# Completing a square for each off-diagonal term: one O–O σ bond and one lone pair of methyl hydroperoxide with its C–O2–O3–H7 dihedral at 120°

Methyl hydroperoxide (CH₄O₂, SMILES COO, with its heavy atoms numbered from the left), turned about its O2–O3 bond so that the dihedral C–O2–O3–H7 is 120° (from 180°). Bond lengths in Å: O2–O3 1.43. We keep 4 electrons in 3 localized RHF/cc-pVDZ orbitals, and freeze the other 22. Filled in the mean field: 1 = σ(O2–O3), 2 = p(O3). Empty: 3 = σ*(O2–O3).

H = Σ h_pq E_pq + ½ Σ (pq|rs) (E_pq E_rs − δ_qr E_ps), where E_pq = a†_p↑ a_q↑ + a†_p↓ a_q↓. It is defined by these rounded integrals, in units of 10 millihartree, with h_pq = h_qp and (pq|rs) = (qp|rs) = (rs|pq). Any others are zero.
h11 = −270, h22 = −243, h33 = −194, h13 = 33, h23 = 1
(11|11) = 74, (11|22) = 57, (11|33) = 70, (22|22) = 78, (22|33) = 57, (33|33) = 71
(12|12) = 3, (13|13) = 22, (23|23) = 3
(22|13) = −18, (33|13) = 1
(12|23) = −3

Proved bounds are rounded outwards, the gaps between them come from the printed numbers, and a number after “at most” is rounded up. Means, estimates and other approximate numbers below are rounded one at a time, so a list of them can miss its exact total in the last digit, and one that shows as zero may just be small. The bounds and gains that are used to compare choices come from unrounded coefficients, so a proof with rounded ones can differ from them. Choices that are combined are tuned again together, so their gains do not simply add.

The aim is to bound the lowest energy E with two up and two down electrons from below, by using the Cauchy–Schwarz inequality to trade every term that moves electrons for terms that only count them.

## A trial state

H is small enough to diagonalize numerically, so we use the ground state and its energy to choose a short trial state, allowing up to nine configurations and 30 determinants in all. For an upper bound, mix these configurations, where |2↑↓⟩ means a†_1↑ a†_1↓ a†_2↑ a†_3↓ acting on the vacuum, and so on:
φ1 = |220⟩
φ2 = |022⟩
φ3 = |202⟩
φ4 = |2↑↓⟩ − |2↓↑⟩
The determinant |220⟩ has the energy −2·270 − 2·243 + 74 + 78 + 4·57 − 2·3 = −652. By the Slater–Condon rules, the lower triangle of ⟨φi|H + 652|φj⟩ is
φ1: 0
φ2: 22, 149
φ3: 3, 3, 105
φ4: 2, 0, 2, 76
Take ψ = 50 φ1 − 7 φ2 − φ3 − φ4. Then ⟨ψ|H + 652|ψ⟩ = −8372 and ⟨ψ|ψ⟩ = 2552, so E ≤ −652 − 8372/2552 ≤ −655.28.

## The terms to pay for

Write a1 = a_1↑ and b1 = a_1↓, x1 = a1†a1 and y1 = b1†b1 for their occupations, x1′ = 1 − x1, and so on. Let D be the part of H that is diagonal in these occupations. The ground state can be taken even or odd under reversing all spins. Then a term and its mirror image have the same mean, so we add their coefficients, and we average over each determinant and its mirror image. Measured from −652, D has the values
|220⟩ 0, |2↑↓⟩ 35, |↑2↓⟩ 72, |202⟩ 105, |↑↓2⟩ 108, |022⟩ 149

The amplitude of a single hop can depend on the other occupations. Wherever the hop can act, we can rewrite it by using x + x′ = 1 and the fixed numbers of electrons: the x′ add up to 1 and the y′ add up to 1. We choose the form whose pieces will be cheapest, which usually means factors that are rarely 1 in ψ:
a3†a1: 66 − 30 x2 − 36 y2 + 2 y3 becomes 2 y1′ + 38 y2′
a3†a2: 2 becomes 2 y1′ + 2 y2′ + 2 y3′

The rest of H is then Σ t (X + X†), with these terms.

| term | X | t | 2t ⟨X⟩ in ψ |
| --- | --- | --- | --- |
| 1 | a1†b2†b1a2 | 3 | 0.00 |
| 2 | a1†b3†b2a2 | −6 | 0.00 |
| 3 | a1†b3†b1a3 | 22 | 0.00 |
| 4 | a2†b2†b1a1 | 3 | 0.02 |
| 5 | a2†b3†b2a1 | −6 | 0.00 |
| 6 | a2†b3†b2a3 | 3 | 0.00 |
| 7 | a3†b3†b1a1 | 22 | −6.03 |
| 8 | a3†b3†b2a2 | 3 | −0.12 |
| 9 | y1′a3†a1 | 2 | 0.00 |
| 10 | y2′a3†a1 | 38 | 0.00 |
| 11 | y1′a3†a2 | 2 | 0.00 |
| 12 | y2′a3†a2 | 2 | 0.00 |
| 13 | y3′a3†a2 | 2 | −0.08 |

## Choosing how to factor each term

If X = ±A†B, and α and β are positive with αβ ≥ t², then
α A†A + β B†B + t (X + X†) = (αA ± tB)†(αA ± tB)/α + (β − t²/α) B†B ≥ 0.
So the term can be traded for −α A†A − β B†B, which is diagonal. In a state where these two have the means p and q, the best ratio is α/β = q/p, and the trade costs 2|t| √(pq). We want the factoring with the smallest pq, among those with at most two fermion operators in each factor. To estimate p and q, use ψ, adding 0.001 to the probability of every determinant, without normalizing again, so that none is free.

Term 2, a1†b3†b2a2:
(b3a1)†(b2a2): ⟨x1y3⟩ ≈ 0.0048 and ⟨x2y2⟩ ≈ 1.0028, which costs about 0.83
−(b2†a1)†(b3†a2): ⟨x1y2′⟩ ≈ 0.0028 and ⟨x2y3′⟩ ≈ 0.9816, which costs about 0.63
(a2†a1)†(b3†b2): ⟨x1x2′⟩ ≈ 0.0038 and ⟨y2y3′⟩ ≈ 0.9830, which costs about 0.73
(b2†b3)†(a1†a2): ⟨y2′y3⟩ ≈ 0.004 and ⟨x1′x2⟩ ≈ 0.022, which costs about 0.11
−(a2†b3)†(a1†b2): ⟨x2′y3⟩ ≈ 0.0024 and ⟨x1′y2⟩ ≈ 0.0212, which costs about 0.09
(a2†b2†)†(a1†b3†): ⟨x2′y2′⟩ ≈ 0.001 and ⟨x1′y3′⟩ ≈ 0.001, which costs about 0.01
Take (a2†b2†)†(a1†b3†).

Term 7, a3†b3†b1a1:
(b3a3)†(b1a1): ⟨x3y3⟩ ≈ 0.0236 and ⟨x1y1⟩ ≈ 0.9848, which costs about 6.71
−(b1†a3)†(b3†a1): ⟨x3y1′⟩ ≈ 0.0212 and ⟨x1y3′⟩ ≈ 0.9820, which costs about 6.35
(a1†a3)†(b3†b1): ⟨x1′x3⟩ ≈ 0.0222 and ⟨y1y3′⟩ ≈ 0.9830, which costs about 6.50
(b1†b3)†(a3†a1): ⟨y1′y3⟩ ≈ 0.0222 and ⟨x1x3′⟩ ≈ 0.9830, which costs about 6.50
−(a1†b3)†(a3†b1): ⟨x1′y3⟩ ≈ 0.0212 and ⟨x3′y1⟩ ≈ 0.9820, which costs about 6.35
(a1†b1†)†(a3†b3†): ⟨x1′y1′⟩ ≈ 0.0202 and ⟨x3′y3′⟩ ≈ 0.9806, which costs about 6.19
Take (a1†b1†)†(a3†b3†).

Term 10, y2′a3†a1:
(b2†a3)†(b2†a1): ⟨x3y2′⟩ ≈ 0.0024 and ⟨x1y2′⟩ ≈ 0.0028, which costs about 0.20
−(a1†b2†)†(a3†b2†): ⟨x1′y2′⟩ ≈ 0.0010 and ⟨x3′y2′⟩ ≈ 0.0014, which costs about 0.09
(y2′)†(a3†a1): ⟨y2′⟩ ≈ 0.0038 and ⟨x1x3′⟩ ≈ 0.9830, which costs about 4.64
(a1†a3)†(y2′): ⟨x1′x3⟩ ≈ 0.0222 and ⟨y2′⟩ ≈ 0.0038, which costs about 0.70
Take −(a1†b2†)†(a3†b2†).

Term 13, y3′a3†a2:
(b3†a3)†(b3†a2): ⟨x3y3′⟩ ≈ 0.0024 and ⟨x2y3′⟩ ≈ 0.9816, which costs about 0.19
−(a2†b3†)†(a3†b3†): ⟨x2′y3′⟩ ≈ 0.0014 and ⟨x3′y3′⟩ ≈ 0.9806, which costs about 0.15
(y3′)†(a3†a2): ⟨y3′⟩ ≈ 0.983 and ⟨x2x3′⟩ ≈ 0.983, which costs about 3.93
(a2†a3)†(y3′): ⟨x2′x3⟩ ≈ 0.0038 and ⟨y3′⟩ ≈ 0.9830, which costs about 0.24
Take −(a2†b3†)†(a3†b3†).

## Balancing the squares

Factor the other terms by the same rule. The bound will be the lowest value of what is left of D, so no determinant may be lowered too far. Each proof is tuned with a small margin for rounding and a slight preference for small α and β, which can lower its bound a little. With the ratios that suit ψ, |2↑↓⟩ would be left at about −14.2. Shifting the ratios numerically, to make the lowest value as high as possible, gives these.

| term | t | X | α A†A | β B†B | slack in ψ |
| --- | --- | --- | --- | --- | --- |
| 1 | 3 | (a2†b1†)†(a1†b2†) | 3 x2′y1′ | 3 x1′y2′ | 0.00 |
| 2 | −6 | (a2†b2†)†(a1†b3†) | 1.85 x2′y2′ | 19.5 x1′y3′ | 0.00 |
| 3 | 22 | (a3†b1†)†(a1†b3†) | 22 x3′y1′ | 22 x1′y3′ | 0.00 |
| 4 | 3 | (a1†b1†)†(a2†b2†) | 0.7 x1′y1′ | 13 x2′y2′ | 0.03 |
| 5 | −6 | (a1†b2†)†(a2†b3†) | 21.1 x1′y2′ | 1.71 x2′y3′ | 0.00 |
| 6 | 3 | (a3†b2†)†(a2†b3†) | 3 x3′y2′ | 3 x2′y3′ | 0.00 |
| 7 | 22 | (a1†b1†)†(a3†b3†) | 151 x1′y1′ | 3.21 x3′y3′ | 0.01 |
| 8 | 3 | (a2†b2†)†(a3†b3†) | 90 x2′y2′ | 0.1 x3′y3′ | 0.02 |
| 9 | 2 | −(a1†b1†)†(a3†b1†) | 0.15 x1′y1′ | 28 x3′y1′ | 0.00 |
| 10 | 38 | −(a1†b2†)†(a3†b2†) | 133 x1′y2′ | 10.86 x3′y2′ | 0.00 |
| 11 | 2 | −(a2†b1†)†(a3†b1†) | 2 x2′y1′ | 2 x3′y1′ | 0.00 |
| 12 | 2 | −(a2†b2†)†(a3†b2†) | 2.15 x2′y2′ | 1.87 x3′y2′ | 0.00 |
| 13 | 2 | −(a2†b3†)†(a3†b3†) | 56 x2′y3′ | 0.08 x3′y3′ | 0.02 |

What is left of D is
|220⟩ −3.39, |2↑↓⟩ −3.22, |↑2↓⟩ 25.25, |202⟩ −2, |↑↓2⟩ 26.95, |022⟩ −2.85
Its lowest value gives E ≥ −652 − 3.39 = −655.39. That is at most 0.11 below the upper bound. The slacks in the table account for 0.08, and determinants that are left above the lowest for 0.01. Rounding accounts for the remaining 0.02.

## Looking for better squares

No ratios can do much better with these squares, because they can't rule out a mixture of determinants with about these probabilities, each including its mirror image, in which the terms lower the energy by as much as the squares allow:
|220⟩ 0.976, |2↑↓⟩ 0.0022, |↑2↓⟩ 0.000043, |202⟩ 0.0010, |↑↓2⟩ 0.000091, |022⟩ 0.021
These are rounded, and any under 0.000001 are left out, so they may not add up to exactly 1.

A new square can help only if it rules that mixture out.
- Another factoring can help only if its pq is smaller for the mixture.
- Putting 1 = a†a + aa† between A† and B, for any spin orbital, gives factors with one more fermion operator, which lower fewer determinants.
- A square of two products lets its term lower the energy, whatever its sign in ψ. If the term doesn't really lower the energy, add a third product that cancels the other two on ψ. Its cross terms change other terms' coefficients.

For each term, we scan all the other factorings, and all the ways to insert 1 just once in its present factoring, to find which cost least for the mixture. We also scan the terms' factors for a third product that cancels well. The candidates are the most promising few of each kind, judged by their costs and by the terms' signs in ψ.

With the best unrounded ratios, the squares so far give about −655.36. Here are the candidates that the scan picks, with costs from the unrounded probabilities, and each with the rise from that when all the ratios are balanced again (computed, not proved).
1. Square a1†b1† + a2†b2† + 0.16 a3†b3† for term 4. That term's full cost for the mixture is 0.03, and it contributes 0.02 in ψ. Rise: 0.05.
2. Factor some of term 6 as −(b2†a2)†(b3†a3). Its cost for the mixture goes from 0.01 to 0.01. Rise: 0.00.
3. Square a3†b2† + a2†b3† + 2 a2†b2† for term 6. That term's full cost for the mixture is 0.01, and it contributes 0.00 in ψ. Rise: 0.00.
4. Square a1†b2† − a3†b2† + a2†b3† for term 10. That term's full cost for the mixture is 0.02, and it contributes 0.00 in ψ. Rise: 0.00.
5. Factor some of term 12 as (b2†a3)†(b2†a2). Its cost for the mixture goes from 0.00 to 0.00. Rise: 0.00.
We add them in turn, largest rise first, and keep up to four that each gain more than 0.03 plus 6% of the gap to the upper bound, both alone and on top of those already kept. If together they close less than 15% of that gap, we keep none.
Take candidate 1, for a bound of about −655.31.

We scan again, and try five candidates, but none raises the bound by as much as 0.01 (computed, not proved).

## The improved proof

With |A|² = A†A, subtract
18.7|a1†b1† + a2†b2† + 0.16 a3†b3†|², which takes 18.7 x1′y1′ + 18.7 x2′y2′ + 0.47872 x3′y3′ from D
That leaves t = −15.7 for term 4, t = 19.008 for term 7 and t = 0.008 for term 8.

| term | t | X | α A†A | β B†B | slack in ψ |
| --- | --- | --- | --- | --- | --- |
| 1 | 3 | (a2†b1†)†(a1†b2†) | 3 x2′y1′ | 3 x1′y2′ | 0.00 |
| 2 | −6 | (a2†b2†)†(a1†b3†) | 2.24 x2′y2′ | 16.1 x1′y3′ | 0.00 |
| 3 | 22 | (a3†b1†)†(a1†b3†) | 22 x3′y1′ | 22 x1′y3′ | 0.00 |
| 4 | −15.7 | (a1†b1†)†(a2†b2†) | 2.94 x1′y1′ | 84.1 x2′y2′ | 0.00 |
| 5 | −6 | (a1†b2†)†(a2†b3†) | 21 x1′y2′ | 1.72 x2′y3′ | 0.00 |
| 6 | 3 | (a3†b2†)†(a2†b3†) | 3 x3′y2′ | 3 x2′y3′ | 0.00 |
| 7 | 19.008 | (a1†b1†)†(a3†b3†) | 130 x1′y1′ | 2.78 x3′y3′ | 0.01 |
| 8 | 0.008 | (a2†b2†)†(a3†b3†) | 0.29 x2′y2′ | 0.01 x3′y3′ | 0.01 |
| 9 | 2 | −(a1†b1†)†(a3†b1†) | 0.15 x1′y1′ | 28 x3′y1′ | 0.00 |
| 10 | 38 | −(a1†b2†)†(a3†b2†) | 133 x1′y2′ | 10.86 x3′y2′ | 0.00 |
| 11 | 2 | −(a2†b1†)†(a3†b1†) | 2 x2′y1′ | 2 x3′y1′ | 0.00 |
| 12 | 2 | −(a2†b2†)†(a3†b2†) | 2.6 x2′y2′ | 1.54 x3′y2′ | 0.00 |
| 13 | 2 | −(a2†b3†)†(a3†b3†) | 56 x2′y3′ | 0.08 x3′y3′ | 0.02 |

What is left of D is
|220⟩ −3.34872, |2↑↓⟩ −3.06, |↑2↓⟩ 26.95, |202⟩ −2.93, |↑↓2⟩ 27, |022⟩ −2.79
Its lowest value gives E ≥ −652 − 3.34872 = −655.34872. That is at most 0.07 below the upper bound. The slacks in the table account for 0.04, the squares of three products for 0.00, and determinants that are left above the lowest for 0.01. Rounding accounts for the remaining 0.02.

## Result

So, rounding outwards, −655.35 ≤ E ≤ −655.28 is proved for this Hamiltonian. The window is 0.07 wide (about 0.70 millihartree), against the 3.28 by which the upper bound lies below the lowest determinant. Diagonalizing in floating point gives E ≈ −655.29, which isn't part of the proof.

# The same method for one C–O π bond and one lone pair of acrylic acid

Acrylic acid (C₃H₄O₂, SMILES C=CC(=O)O, with its heavy atoms numbered from the left). Bond lengths in Å: C3–O4 1.20. We keep 4 electrons in 3 localized RHF/6-31G* orbitals, and freeze the other 34. Filled in the mean field: 1 = sp(O4), 2 = π(C3–O4). Empty: 3 = π*(C3–O4).

H = Σ h_pq E_pq + ½ Σ (pq|rs) (E_pq E_rs − δ_qr E_ps), where E_pq = a†_p↑ a_q↑ + a†_p↓ a_q↓. It is defined by these rounded integrals, in units of 5 millihartree, with h_pq = h_qp and (pq|rs) = (qp|rs) = (rs|pq). Any others are zero.
h11 = −571, h22 = −458, h33 = −285, h23 = 86
(11|11) = 175, (11|22) = 122, (11|33) = 88, (22|22) = 124, (22|33) = 99, (33|33) = 108
(12|12) = 14, (13|13) = 8, (23|23) = 26
(11|23) = −37, (22|23) = −21, (33|23) = 5
(12|13) = −10

The aim is to bound the lowest energy E with two up and two down electrons from below, by using the Cauchy–Schwarz inequality to trade every term that moves electrons for terms that only count them.

## A trial state

H is small enough to diagonalize numerically, so we use the ground state and its energy to choose a short trial state, allowing up to nine configurations and 30 determinants in all. For an upper bound, mix these configurations, where |2↑↓⟩ means a†_1↑ a†_1↓ a†_2↑ a†_3↓ acting on the vacuum, and so on:
φ1 = |220⟩
φ2 = |202⟩
φ3 = |2↑↓⟩ − |2↓↑⟩
φ4 = |022⟩
The determinant |220⟩ has the energy −2·571 − 2·458 + 175 + 124 + 4·122 − 2·14 = −1299. By the Slater–Condon rules, the lower triangle of ⟨φi|H + 1299|φj⟩ is
φ1: 0
φ2: 26, 206
φ3: 2, 54, 224
φ4: 8, 14, 20, 389
Take ψ = 50 φ1 − 6 φ2 + φ3 − φ4. Then ⟨ψ|H + 1299|ψ⟩ = −8691 and ⟨ψ|ψ⟩ = 2539, so E ≤ −1299 − 8691/2539 ≤ −1302.42.

## The terms to pay for

The ground state can be taken even or odd under reversing all spins. Then a term and its mirror image have the same mean, so we add their coefficients, and we average over each determinant and its mirror image. Measured from −1299, D has the values
|220⟩ 0, |2↑↓⟩ 86, |↑2↓⟩ 141, |202⟩ 206, |↑↓2⟩ 270, |022⟩ 389

The amplitude of a single hop can depend on the other occupations. Wherever the hop can act, we can rewrite it by using x + x′ = 1 and the fixed numbers of electrons: the x′ add up to 1 and the y′ add up to 1. We choose the form whose pieces will be cheapest, which usually means factors that are rarely 1 in ψ:
a3†a2: 172 − 54 x1 − 74 y1 − 42 y2 + 10 y3 becomes 86 y1′ + 54 y2′ + 2 y3′

The rest of H is then Σ t (X + X†), with these terms.

| term | X | t | 2t ⟨X⟩ in ψ |
| --- | --- | --- | --- |
| 1 | a1†b2†b1a2 | 14 | 0.00 |
| 2 | a1†b3†b1a2 | −20 | 0.00 |
| 3 | a1†b3†b1a3 | 8 | 0.00 |
| 4 | a2†b2†b1a1 | 14 | 0.07 |
| 5 | a2†b3†b1a1 | −20 | −0.02 |
| 6 | a2†b3†b2a3 | 26 | 0.02 |
| 7 | a3†b3†b1a1 | 8 | −0.32 |
| 8 | a3†b3†b2a2 | 26 | −6.14 |
| 9 | y1′a3†a2 | 86 | 0.00 |
| 10 | y2′a3†a2 | 54 | −0.26 |
| 11 | y3′a3†a2 | 2 | 0.08 |

## Choosing how to factor each term

Term 5, a2†b3†b1a1:
(b3a2)†(b1a1): ⟨x2y3⟩ ≈ 0.00479 and ⟨x1y1⟩ ≈ 1.00361, which costs about 2.77
−(b1†a2)†(b3†a1): ⟨x2y1′⟩ ≈ 0.00239 and ⟨x1y3′⟩ ≈ 0.98703, which costs about 1.94
(a1†a2)†(b3†b1): ⟨x1′x2⟩ ≈ 0.0034 and ⟨y1y3′⟩ ≈ 0.9880, which costs about 2.32
(b1†b3)†(a2†a1): ⟨y1′y3⟩ ≈ 0.0034 and ⟨x1x2′⟩ ≈ 0.0176, which costs about 0.31
−(a1†b3)†(a2†b1): ⟨x1′y3⟩ ≈ 0.0024 and ⟨x2′y1⟩ ≈ 0.0166, which costs about 0.25
(a1†b1†)†(a2†b3†): ⟨x1′y1′⟩ ≈ 0.0014 and ⟨x2′y3′⟩ ≈ 0.0014, which costs about 0.06
Take (a1†b1†)†(a2†b3†).

Term 7, a3†b3†b1a1:
(b3a3)†(b1a1): ⟨x3y3⟩ ≈ 0.01857 and ⟨x1y1⟩ ≈ 1.00361, which costs about 2.18
−(b1†a3)†(b3†a1): ⟨x3y1′⟩ ≈ 0.0024 and ⟨x1y3′⟩ ≈ 0.9870, which costs about 0.78
(a1†a3)†(b3†b1): ⟨x1′x3⟩ ≈ 0.0034 and ⟨y1y3′⟩ ≈ 0.9880, which costs about 0.93
(b1†b3)†(a3†a1): ⟨y1′y3⟩ ≈ 0.0034 and ⟨x1x3′⟩ ≈ 0.9880, which costs about 0.93
−(a1†b3)†(a3†b1): ⟨x1′y3⟩ ≈ 0.0024 and ⟨x3′y1⟩ ≈ 0.9870, which costs about 0.78
(a1†b1†)†(a3†b3†): ⟨x1′y1′⟩ ≈ 0.0014 and ⟨x3′y3′⟩ ≈ 0.9856, which costs about 0.59
Take (a1†b1†)†(a3†b3†).

Term 8, a3†b3†b2a2:
(b3a3)†(b2a2): ⟨x3y3⟩ ≈ 0.0186 and ⟨x2y2⟩ ≈ 0.9890, which costs about 7.05
−(b2†a3)†(b3†a2): ⟨x3y2′⟩ ≈ 0.0162 and ⟨x2y3′⟩ ≈ 0.9866, which costs about 6.57
(a2†a3)†(b3†b2): ⟨x2′x3⟩ ≈ 0.01757 and ⟨y2y3′⟩ ≈ 0.98803, which costs about 6.85
(b2†b3)†(a3†a2): ⟨y2′y3⟩ ≈ 0.01757 and ⟨x2x3′⟩ ≈ 0.98803, which costs about 6.85
−(a2†b3)†(a3†b2): ⟨x2′y3⟩ ≈ 0.0162 and ⟨x3′y2⟩ ≈ 0.9866, which costs about 6.57
(a2†b2†)†(a3†b3†): ⟨x2′y2′⟩ ≈ 0.0152 and ⟨x3′y3′⟩ ≈ 0.9856, which costs about 6.36
Take (a2†b2†)†(a3†b3†).

Term 9, y1′a3†a2:
(b1†a3)†(b1†a2): ⟨x3y1′⟩ ≈ 0.0024 and ⟨x2y1′⟩ ≈ 0.0024, which costs about 0.41
−(a2†b1†)†(a3†b1†): ⟨x2′y1′⟩ ≈ 0.001 and ⟨x3′y1′⟩ ≈ 0.001, which costs about 0.17
(y1′)†(a3†a2): ⟨y1′⟩ ≈ 0.003394 and ⟨x2x3′⟩ ≈ 0.988033, which costs about 9.96
(a2†a3)†(y1′): ⟨x2′x3⟩ ≈ 0.0176 and ⟨y1′⟩ ≈ 0.0034, which costs about 1.33
Take −(a2†b1†)†(a3†b1†).

Term 10, y2′a3†a2:
(b2†a3)†(b2†a2): ⟨x3y2′⟩ ≈ 0.0162 and ⟨x2y2′⟩ ≈ 0.0024, which costs about 0.67
−(a2†b2†)†(a3†b2†): ⟨x2′y2′⟩ ≈ 0.0152 and ⟨x3′y2′⟩ ≈ 0.0014, which costs about 0.50
(y2′)†(a3†a2): ⟨y2′⟩ ≈ 0.01757 and ⟨x2x3′⟩ ≈ 0.98803, which costs about 14.23
(a2†a3)†(y2′): ⟨x2′x3⟩ ≈ 0.0176 and ⟨y2′⟩ ≈ 0.0176, which costs about 1.90
Take −(a2†b2†)†(a3†b2†).

## Balancing the squares

Factor the other terms by the same rule. With the ratios that suit ψ, |2↑↓⟩ would be left at about −65.7. Shifting the ratios numerically, to make the lowest value as high as possible, gives these.

| term | t | X | α A†A | β B†B | slack in ψ |
| --- | --- | --- | --- | --- | --- |
| 1 | 14 | (a2†b1†)†(a1†b2†) | 14 x2′y1′ | 14 x1′y2′ | 0.00 |
| 2 | −20 | (a2†b1†)†(a1†b3†) | 20 x2′y1′ | 20 x1′y3′ | 0.00 |
| 3 | 8 | (a3†b1†)†(a1†b3†) | 8 x3′y1′ | 8 x1′y3′ | 0.00 |
| 4 | 14 | (a1†b1†)†(a2†b2†) | 69 x1′y1′ | 2.85 x2′y2′ | 0.13 |
| 5 | −20 | (a1†b1†)†(a2†b3†) | 55.2 x1′y1′ | 7.25 x2′y3′ | 0.01 |
| 6 | 26 | (a3†b2†)†(a2†b3†) | 26 x3′y2′ | 26 x2′y3′ | 0.04 |
| 7 | 8 | (a1†b1†)†(a3†b3†) | 267 x1′y1′ | 0.24 x3′y3′ | 0.03 |
| 8 | 26 | (a2†b2†)†(a3†b3†) | 176 x2′y2′ | 3.85 x3′y3′ | 0.14 |
| 9 | 86 | −(a2†b1†)†(a3†b1†) | 86 x2′y1′ | 86 x3′y1′ | 0.00 |
| 10 | 54 | −(a2†b2†)†(a3†b2†) | 30.25 x2′y2′ | 96.4 x3′y2′ | 0.21 |
| 11 | 2 | −(a2†b3†)†(a3†b3†) | 24 x2′y3′ | 0.17 x3′y3′ | 0.26 |

What is left of D is
|220⟩ −4.26, |2↑↓⟩ −3.825, |↑2↓⟩ 80, |202⟩ −3.1, |↑↓2⟩ 203, |022⟩ −2.2
Its lowest value gives E ≥ −1299 − 4.26 = −1303.26. That is at most 0.84 below the upper bound. The slacks in the table account for 0.82, and determinants that are left above the lowest for 0.02.

## Looking for better squares

No ratios can do much better with these squares, because they can't rule out a mixture of determinants with about these probabilities, each including its mirror image, in which the terms lower the energy by as much as the squares allow:
|220⟩ 0.965, |2↑↓⟩ 0.013, |202⟩ 0.021, |022⟩ 0.00085
These are rounded, and any under 0.000001 are left out, so they may not add up to exactly 1.

With the best unrounded ratios, the squares so far give about −1303.22. Here are the candidates that the scan picks, with costs from the unrounded probabilities, and each with the rise from that when all the ratios are balanced again (computed, not proved).
1. Factor some of term 1 as −(b1†a1)†(b2†a2). Its cost for the mixture goes from 0.00 to 0.00. Rise: 0.00.
2. Factor some of term 3 as −(b1†a1)†(b3†a3). Its cost for the mixture goes from 0.00 to 0.00. Rise: 0.00.
3. Square a1†b1† + a2†b2† + 0.14 a3†b3† for term 4. That term's full cost for the mixture is 0.12, and it contributes 0.07 in ψ. Rise: 0.19.
4. Square a3†b2† + a2†b3† − 2 a1†b1† for term 6. That term's full cost for the mixture is 0.34, and it contributes 0.02 in ψ. Rise: 0.08.
5. Square a2†b2† − a3†b2† + 0.1 a3†b3† for term 10. That term's full cost for the mixture is 1.25, and it contributes −0.26 in ψ. Rise: 0.50.
Take candidates 3 and 5, for a bound of about −1302.55.

We scan again, and try three candidates, but none adds enough to keep. The best would raise the bound by about 0.02 (computed, not proved).

## The improved proof

With |A|² = A†A, subtract
40.8|a2†b2† − a3†b2† + 0.1 a3†b3†|², which takes 40.8 x2′y2′ + 40.8 x3′y2′ + 0.408 x3′y3′ from D
29.4|a1†b1† + a2†b2† + 0.14 a3†b3†|², which takes 29.4 x1′y1′ + 29.4 x2′y2′ + 0.57624 x3′y3′ from D
That leaves t = −15.4 for term 4, t = 3.884 for term 7, t = 17.804 for term 8, t = 13.2 for term 10 and t = −2.08 for term 11.

| term | t | X | α A†A | β B†B | slack in ψ |
| --- | --- | --- | --- | --- | --- |
| 1 | 14 | (a2†b1†)†(a1†b2†) | 14 x2′y1′ | 14 x1′y2′ | 0.00 |
| 2 | −20 | (a2†b1†)†(a1†b3†) | 20 x2′y1′ | 20 x1′y3′ | 0.00 |
| 3 | 8 | (a3†b1†)†(a1†b3†) | 8 x3′y1′ | 8 x1′y3′ | 0.00 |
| 4 | −15.4 | (a1†b1†)†(a2†b2†) | 108 x1′y1′ | 2.2 x2′y2′ | 0.00 |
| 5 | −20 | (a1†b1†)†(a2†b3†) | 51.5 x1′y1′ | 7.77 x2′y3′ | 0.01 |
| 6 | 26 | (a3†b2†)†(a2†b3†) | 26 x3′y2′ | 26 x2′y3′ | 0.04 |
| 7 | 3.884 | (a1†b1†)†(a3†b3†) | 202 x1′y1′ | 0.08 x3′y3′ | 0.01 |
| 8 | 17.804 | (a2†b2†)†(a3†b3†) | 131 x2′y2′ | 2.42 x3′y3′ | 0.03 |
| 9 | 86 | −(a2†b1†)†(a3†b1†) | 86 x2′y1′ | 86 x3′y1′ | 0.00 |
| 10 | 13.2 | −(a2†b2†)†(a3†b2†) | 4.84 x2′y2′ | 36 x3′y2′ | 0.02 |
| 11 | −2.08 | −(a2†b3†)†(a3†b3†) | 42 x2′y3′ | 0.11 x3′y3′ | 0.04 |

What is left of D is
|220⟩ −3.59424, |2↑↓⟩ −3.285, |↑2↓⟩ 80, |202⟩ −2.24, |↑↓2⟩ 203, |022⟩ −1.9
Its lowest value gives E ≥ −1299 − 3.59424 = −1302.59424. That is at most 0.18 below the upper bound. The slacks in the table account for 0.15, the squares of three products for 0.00, and determinants that are left above the lowest for 0.02. Rounding accounts for the remaining 0.01.

## Result

So, rounding outwards, −1302.60 ≤ E ≤ −1302.42 is proved for this Hamiltonian. The window is 0.18 wide (about 0.90 millihartree), against the 3.42 by which the upper bound lies below the lowest determinant. Diagonalizing in floating point gives E ≈ −1302.44, which isn't part of the proof.